Saturation field of competing exchange on a 2/7-depleted triangular lattice, J = (1, 1, −2, 1)

Spins 1/2 sit on an infinite triangular lattice with 2/7 of its sites removed. Its 2D cell has five sites (A1, A2, B, C1, C2), and C2(−1,0) is C2 shifted by (−1,0) cells. Each cell's nine bonds form four symmetry classes:
class 1, J₁ = 1: C1–C2, C1–C2(−1,0) (making chains)
class 2, J₂ = 1: A1–B, A1–B(−1,0), A2–B, A2–B(−1,0) (making one-dimensional strands)
class 3, J₃ = −2: A1–C1, A2–C2(0,−1) (making dimers)
class 4, J₄ = 1: A1–A2 (making dimers)
H = Σ J Sᵢ·Sⱼ − h Σ Sᶻᵢ counts each bond once, with ħ = 1. Bound h*, the least h at which the fully polarized state is a ground state.

Bounds are rounded outwards (lower ones down, upper ones up). Gaps come from the printed bounds.

Let p₁, p₂, p₃, p₄ average the singlet projector Π = 1/4 − S·S by class, and n average ν = 1/2 − Sᶻ. A cell's energy exceeds the polarized state's by −2p₁ − 4p₂ + 4p₃ − p₄ + 5hn. Since 0 ≤ Πᵢⱼ ≤ νᵢ + νⱼ, and the antiferromagnetic couplings sum to 3 at A1, 4 at B and 2 at C1, h* ≤ 4.

Give a magnon, or one flipped spin, the amplitudes u = −2, −2, 5, −1, 1 on A1, A2, B, C1, C2, changing sign with each step along the second axis. A bond's Π is then (Δu)²/2, and by class Σ(Δu)² is 2 × 2² = 8, 4 × 7² = 196, 2 × 1² = 2 and 0. So h* ≥ (8 + 196 − 2 × 2)/(2 × 35) = 20/7 > 2.857.

This optimized state lies below the polarized one for h under its entry, by interval arithmetic.
state | h* ≥
one magnon, with Bloch phases (0°, 180°) per cell | 2.860
A search for compact bound states of two, three or four magnons found none that beats one magnon.

Spread the coefficients of −2p₁ − 4p₂ + 4p₃ − p₄ + 5hn over a cluster to make an operator W, perhaps with added terms whose weights cancel over equivalent places. If W ≥ 0, then summing its symmetry copies shows that no state lies below the polarized one, so h* ≤ h. Here is one of 12 clusters tried with tuned weights, the best trade-off of bound and simplicity in its size range:
I, a triangle with two of its five neighbours and two further sites: A1, A2, B, C1, C2(0,−1), C2, C1(1,−1)
The table has the best h at which a search by Newton's method certified each, to 0.001, with the number of free weights in brackets.
cluster | sites | equal weights | tuned weights | added pair terms | added three-site terms | gap relative to 2.860 | seconds
I | 7 | 2.878 | 2.861 (1) | none free | none free | 0.035% | 0.8

At h = 2.87, number the sites of I from 1 to 7 and share out these weights evenly:
Π, class 1, total −2: −2 over 4–6, 5–7
Π, class 2, total −4: −4 over 1–3, 2–3
Π, class 3, total 4: 4 over 1–4, 2–5
Π, class 4, total −1: −1 over 1–2
ν, A sites, total 5.74: 5.74 over 1, 2
ν, B sites, total 2.87: 2.87 over 3
ν, C sites, total 5.74: 3.74 over 4, 5; 2 over 6, 7
With 1 to 6 flipped spins, W's lowest levels are 0.0086, 0.35, 0.75, 3.4, 6.0, 8.7, and no other sector of flipped spins goes below the least of them. Interval Cholesky factorization proves W ≥ 0.0085 outside the polarized state, where it vanishes, so h* ≤ 2.87. The table's 2.861 comes from a separate certificate at that h, with the weights tuned to seven decimals.

The best upper bound is the table's entry for I with tuned weights, whose certificate isn't printed. So 2.860 ≤ h* ≤ 2.861. The two sides are only 0.001 apart.